The spectral gap from a supersymmetric partner

(a) On the line let W = x³/4 + x − 1/2 and H₋ = −d²/dx² + W² − W′. Bound the gap Δ above its ground state.
(b) As in (a), with W = x³/2 + x − 1/2.

Bounds are rounded outwards (lower ones down, upper ones up). Percentages come from the rounded numbers as printed.

(a) With Q = d/dx + W, H₋ = Q†Q annihilates the normalizable exp(−∫W). QQ† has the same spectrum without that zero, so Δ is the lowest level of H = QQ† = −d²/dx² + V, with V = W² + W′. Here V = x⁶/16 + x⁴/2 − x³/4 + 7x²/4 − x + 5/4.

As H = H₋ + 2W′ and
  2W′ − 2 = 3x²/2 ≥ 0
the Bakry–Émery bound is Δ ≥ 2.

For real w(x), integrating ‖ψ′ + wψ‖² by parts gives H = A†A + U, with A = d/dx + w and U = V + w′ − w². As A†A ≥ 0, Δ ≥ inf U, and a number lies under U if the difference can be written with no negative term.

With w = bx + a, U = x⁶/16 + x⁴/2 − x³/4 + (7/4 − b²)x² − (2ab + 1)x − a² + b + 5/4, and inf U is largest near a = −0.375 and b = 1.45. For w = 29x/20 − 3/8,
  w′ = 29/20 and w² = 841x²/400 − 87x/80 + 9/64
  U = x⁶/16 + x⁴/2 − x³/4 − 141x²/400 + 7x/80 + 819/320
  U − 3971/1600 = (x + 1/2)²[(1/16)x²(x − 1/2)² + (17/32)(x − 25/34)² + 49/54400] + (1/256)(x − 17/25)² + 293/80000 ≥ 0
so Δ ≥ 3971/1600 > 2.481.

No orthogonality is needed for an upper bound on the partner. Take ψ = (1 − 2x/5)φ with φ = e^(−3(x − 1/2)²/4), so that ψ′/φ = 3x²/5 − 9x/5 + 7/20. Averaging over the normalized φ², x is Gaussian with mean 1/2 and variance 1/3, so ⟨x⟩ = 1/2, ⟨x²⟩ = 7/12, ⟨x³⟩ = 5/8, ⟨x⁴⟩ = 43/48, ⟨x⁵⟩ = 41/32, ⟨x⁶⟩ = 1229/576, ⟨x⁷⟩ = 4181/1152 and ⟨x⁸⟩ = 46955/6912. Then
  norm = ⟨4x²/25 − 4x/5 + 1⟩ = 7/75 − 2/5 + 1 = 52/75
  kinetic = ⟨9x⁴/25 − 54x³/25 + 183x²/50 − 63x/50 + 49/400⟩ = 129/400 − 27/20 + 427/200 − 63/100 + 49/400 = 3/5
  potential = ⟨x⁸/100 − x⁷/20 + 57x⁶/400 − 11x⁵/25 + 49x⁴/50 − 181x³/100 + 11x²/4 − 2x + 5/4⟩ = 9391/138240 − 4181/23040 + 23351/76800 − 451/800 + 2107/2400 − 181/160 + 77/48 − 1 + 5/4 = 212129/172800
and Δ ≤ (3/5 + 212129/172800)/(52/75) = 24293/9216 < 2.636.

So 2.481 ≤ Δ ≤ 2.636, a gap of 5.9% of Δ itself. Numerically (uncertified) Δ ≈ 2.6298. On the same scale the lower bounds 2.000 and 2.481 miss it by 24% and 5.7%, and the upper by 0.24%.

(b) Here V = x⁶/4 + x⁴ − x³/2 + 5x²/2 − x + 5/4.

As H = H₋ + 2W′ and
  2W′ − 2 = 3x² ≥ 0
the Bakry–Émery bound is Δ ≥ 2.

With w = ax, U = x⁶/4 + x⁴ − x³/2 + (5/2 − a²)x² − x + a + 5/4, and inf U is largest near a = 1.42. For w = 3x/2,
  w′ = 3/2 and w² = 9x²/4
  U = x⁶/4 + x⁴ − x³/2 + x²/4 − x + 11/4
  U − 2197/972 = x⁶/4 + x⁴ − x³/2 + x²/4 − x + 119/243 = (x − 2/3)²[(1/4)x²(x + 2/3)² + (11/9)(x + 61/132)² + 3761/4752] + (1/9)(x − 4/9)² ≥ 0
so Δ ≥ 2197/972 > 2.260.

With w = bx + a, U = x⁶/4 + x⁴ − x³/2 + (5/2 − b²)x² − (2ab + 1)x − a² + b + 5/4, and inf U is largest near a = −0.325 and b = 1.76. For w = 53x/30 − 1/3,
  w′ = 53/30 and w² = 2809x²/900 − 53x/45 + 1/9
  U = x⁶/4 + x⁴ − x³/2 − 559x²/900 + 8x/45 + 523/180
  U − 3179/1152 = (x + 1/2)²[(x − 3/4)²[(1/4)(x + 1/4)² + 7/32] + (x − 43/64)² + 143/184320] + 1771x²/14400 ≥ 0
so Δ ≥ 3179/1152 > 2.759.

Take ψ = φ = e^(−(x − 1/6)²), so that ψ′/φ = 1/3 − 2x. Averaging over the normalized φ², x is Gaussian with mean 1/6 and variance 1/4, so ⟨x⟩ = 1/6, ⟨x²⟩ = 5/18, ⟨x³⟩ = 7/54, ⟨x⁴⟩ = 149/648 and ⟨x⁶⟩ = 3679/11664. Then
  kinetic = ⟨4x² − 4x/3 + 1/9⟩ = 10/9 − 2/9 + 1/9 = 1
  potential = ⟨x⁶/4 + x⁴ − x³/2 + 5x²/2 − x + 5/4⟩ = 3679/46656 + 149/648 − 7/108 + 25/36 − 1/6 + 5/4 = 94327/46656
and Δ ≤ 1 + 94327/46656 < 3.022.

So 2.759 ≤ Δ ≤ 3.022, a gap of 8.8% of Δ itself. Numerically (uncertified) Δ ≈ 3.0009. On the same scale the lower bounds 2.000, 2.260 and 2.759 miss it by 33%, 25% and 8.1%, and the upper by 0.70%.